Bosons in a Landau level at ν = 2 with V₀, V₂ and V₄ repulsion: bounds in the thermodynamic limit

Bosons are restricted to a Landau level of the infinite plane, at filling ν = 2. Pairs of relative angular momentum m have the energies V₀ = 1, V₂ = 0.5 and V₄ = 0.25, and the others none. The magnetic length is 1. Bound e, the least energy per particle of a translation-invariant state.

Bounds are rounded outwards (lower ones down, upper ones up). Gaps come from the printed numbers.

Uncorrelated bosons have e₀ = 2ν Σ V_m = 7. A condensate with one vortex per cell has e = ν Σ_G u(G) over the reciprocal lattice, with u = Σ V_m L_m(G²) exp(−G²/2) = (7/4 − 2 G² + G⁴ − (1/6) G⁶ + (1/96) G⁸) exp(−G²/2). Averaged over translations, these bound e from above. Each u is taken at the unrounded G, and r collects the further shells and the rounding.
Triangular, G ≈ 0, 2.69, 4.67, 5.39: 2·[1.75 + 6·0.135 + 6·0.0197 + 6·0.00205 + r] ≤ 5.385, with r ≈ 0.002.
Square, G ≈ 0, 2.51, 3.54, 5.01: 2·[1.75 + 4·0.154 + 4·0.119 + 4·0.00730 + r] ≤ 5.752, with r ≈ 0.0044.
Centred rectangular of aspect 6.5 (the best of 32 further shapes), G ≈ 0, 1.39, 2.78, 4.17: 2·[1.75 + 2·0.214 + 2·0.131 + 2·0.0577 + r] ≤ 5.385, with r ≈ 0.137.

The pair projector on m has the Fourier transform 4π L_m(q²) exp(−q²/2), with Laguerre's L_m. A positive-definite interaction costs at least its Hartree energy less its self-energy, which for that projector is ν − (−1)^m per particle. Pairs with odd m don't occur, so their energies can be changed freely, and the others can be lowered. So use any pair energies w_m with w_m ≤ V_m for even m and P(x) = Σ w_m L_m(x) ≥ 0 for x = q² ≥ 0. Then e ≥ Σ_even w_m + 3 Σ_odd w_m.
With w₀, …, w₃ = 1, 0.38, 0.45, 0, Σ w_m L_m(x) = 1.83 − 1.28 x + 0.45 x²/2!. An exact root count shows P ≥ 0, with a local minimum of 0.0096 at q ≈ 1.69. So e ≥ 1·1.45 + 3·0.38 ≥ 2.590.
With w₀, …, w₇ = 1, 0.523, 0.487, 0.305, 0.25, 0.089, 0, −0.011, Σ w_m L_m(x) = 2.643 − 3.78 x + 3.561 x²/2! − 1.81 x³/3! + 0.31 x⁴/4! + 0.142 x⁵/5! − 0.077 x⁶/6! + 0.011 x⁷/7!. An exact root count shows P ≥ 0, with local minima of 0.0016 at q ≈ 1.32, 0.0095 at q ≈ 2.73 and 12 at q ≈ 4.71. So e ≥ 1·1.737 + 3·0.906 ≥ 4.455.

The table gives the best such bound, with w_m to six places, as more m are used, so its rows are separate certificates that can beat the more coarsely rounded working above. It also describes the dual optimum (uncertified): the rings where P = 0, which carry all its structure factor, and its pairs per particle in each channel, which would be 4 without correlations.
m ≤ | e ≥ | gap | first rings, q | pairs, m = 0, 2, … | time
1 | 1.000 | 272% | – | 1.00 | 0.1 s
3 | 2.605 | 172% | 1.69 | 2.61, 0 | 0.4 s
5 | 4.049 | 83% | 1.35, 2.91 | 3.90, 0, 0.58 | 0.3 s
7 | 4.466 | 57% | 1.32, 2.73, 4.73 | 4.05, 0, 1.67, 11.4 | 0.3 s
9 | 4.466 | 57% | 1.32, 2.73, 4.73 | 4.04, 0, 1.68, 11.4 | 0.3 s
13 | 4.496 | 55% | 1.32, 2.71, 4.54 | 4.05, 0, 1.77, 10.7 | 0.3 s
21 | 4.501 | 55% | 1.32, 2.71, 4.46 | 4.03, 0, 1.91, 10.6 | 0.9 s
33 | 4.503 | 55% | 1.32, 2.71, 4.43 | 4.03, 0, 1.92, 10.6 | 2 s
So 4.503 ≤ e ≤ 5.385, with the lower bound from the row m ≤ 33, whose own certificate isn't printed. Gaps are shares of e₀ − 5.385 = 1.615, and include the trial state's error.

Other fillings, with m ≤ 21:
ν | e ≥ | e ≤ | best state tried
2/3 | 0.967 | 1.795 | centred rectangular of aspect 6.5
3/2 | 3.174 | 4.039 | centred rectangular of aspect 6.5
3 | 7.160 | 8.077 | centred rectangular of aspect 6.5
6 | 15.134 | 16.154 | centred rectangular of aspect 6.5
20 | 52.349 | 53.847 | centred rectangular of aspect 6.5